21 + 5 unequal charges on the sphere S² with the long-range repulsion −r

26 classical particles lie on the unit sphere in ℝ³: 21 of kind A with charge q = 1 and 5 of kind B with charge q = 4. A pair at chord distance r has the energy qq′ times −r. Enclose the lowest total energy E₀.

Bounds are rounded outwards (lower ones down, upper ones up). Unless stated otherwise, gaps come from the printed bounds.

With t = x·y = 1 − r²/2, two unit charges have f(t) = −(2 − 2t)^(1/2). The zonal polynomials of S² are P₁ = t, P₂ = (3t² − 1)/2, P₃ = (5t³ − 3t)/2, P₄ = (35t⁴ − 30t² + 3)/8, … By the addition theorem, Σ_ij z_i z_j P_k(t_ij) ≥ 0 for any weights z.

First take z = q. Then any h = Σ c_k P_k ≤ f with c₁, c₂, … ≥ 0 gives E₀ ≥ [1681c₀ − 101h(1)]/2, as Σq = 41 and Σq² = 101. That is the Delsarte–Yudin problem for M = 1681/101 ≈ 16.644 equal particles. If their low multipoles vanished, a particle's partners would have Σ t^j = M⟨t^j⟩ − 1, with the uniform average ⟨t^j⟩, that is −1, 4.5479, −1, 2.3287, −1, 1.3777, … The best h of degree m touches f at the nodes t of their Gauss or Radau rule, with weights w, and proves 50.5 Σ w f. The table uses the unrounded t and w.
m | t (w) | f(t) | lower bound
1 | −0.064 (15.64) | −1.459 | −1152.4
2 | −1 (3.86), 0.242 (11.79) | −2.000, −1.231 | −1122.3
3 | −0.615 (7.6), 0.457 (8.04) | −1.797, −1.043 | −1113.22
4 | −1 (1.64), −0.368 (7.65), 0.543 (6.36) | −2.000, −1.654, −0.9561 | −1111.22
5 | −0.817 (3.78), −0.163 (6.51), 0.588 (5.36) | −1.906, −1.525, −0.9078 | −1110.64
6 | −1 (0.41), −0.764 (3.73), −0.137 (6.24), 0.592 (5.26) | −2.000, −1.879, −1.508, −0.9037 | −1110.61

A single h touches f at the same t for all pairs, whatever their charges. Instead give pairs of the kinds a and b their own h_ab = c_ab + Σ G_k[a, b] P_k ≤ f. If the matrices G_k are positive semidefinite, each multipole term T_k = ½ Σ_ij q_i q_j G_k[a_i, a_j] P_k(t_ij) is nonnegative, and E is a constant plus Σ_pairs qq′(f − h_ab) + Σ T_k. A certificate of degree 4, checked in interval arithmetic, is
h_AA = −1.34186 + 0.785 P₁ + 0.1668 P₂ + 0.0628 P₃ + 0.0227 P₄
h_AB = −1.34408 + 0.7722 P₁ + 0.1511 P₂ + 0.0458 P₃ + 0.0109 P₄
h_BB = −1.34871 + 0.7597 P₁ + 0.1369 P₂ + 0.0338 P₃ + 0.0053 P₄
The G_k pass an exact positivity test, with determinants 7.2×10⁻⁵, 3.7×10⁻⁶, 2.5×10⁻⁵, 1.5×10⁻⁶. The constant is qq′c_ab for each pair, less ½q² Σ_k G_k[a, a] for each particle:
E₀ ≥ 210 × (−1.34186) + 420 × (−1.34408) + 160 × (−1.34871) − 10.5 × 1.0373 − 40 × 0.9357 = −1110.41745.

Semidefinite programs give the best certificates. The middle columns are the dual optimum's nearest shell with at least 0.05 partners, as t (partners), and are uncertified.
degree | A around A | A around B | B around B | lower bound | seconds
1 | 0.015 (20) | −0.068 (21) | −0.157 (4) | −1152.0 | 0.07
2 | 0.351 (15.97) | 0.232 (14.8) | 0.101 (3.37) | −1121.8 | 0.1
4 | 0.696 (9.09) | 0.493 (7.31) | 0.31 (2.63) | −1110.38 | 0.2
6 | 0.793 (6.21) | 0.538 (5.68) | 0.312 (2.89) | −1109.291 | 0.3
9 | 0.837 (4.7) | 0.566 (3.4) | 0.355 (3.16) | −1108.9861 | 0.5
15 | 0.838 (4.65) | 0.569 (3.29) | 0.356 (3.16) | −1108.9813 | 0.9
24 | 0.839 (4.64) | 0.569 (3.29) | 0.356 (3.16) | −1108.9810 | 1.2

The best of 800 numerical descents (point group C1) has its nearest pairs in these ranges (up to four in a row).
pairs | t (partners) | energy of all such pairs
A around A | 0.9 to 0.75 (4.48), 0.67 to −0.65 (14.1), −0.73 to −0.97 (1.43) | −253.3528
A around B | 0.64 to 0.55 (3.6), 0.26 to −0.08 (4.8), −0.25 to −0.56 (7.2), −0.71 to −0.88 (4.4) | −641.2099
B around B | 0.37 to 0.32 (2.8), −0.58 to −0.64 (1.2) | −214.3635
So −1108.9810 ≤ E₀ ≤ −1108.9262. Relative to the correlation energy (the 55.59 saved over random positions), the gap is 3.0% with a single h of degree 6, and with matrices 77% at degree 1, 23% at 2, 2.6% at 4, 0.66% at 6, 0.11% at 9, 0.099% at 15 and 0.099% at 24.

From unrounded values, the last gap comes from T₃ (27%), f − h on AB pairs (13%), T₂ (11%), f − h on AA pairs (10%) and other terms, each no larger (39% in all). In the degree-24 certificate, the top eigenvectors of G₁, G₂, …, times the charges, weight a B 3.92, 3.48, 2.69, 1.57, 0.4 times as much as an A, against the charge ratio 4.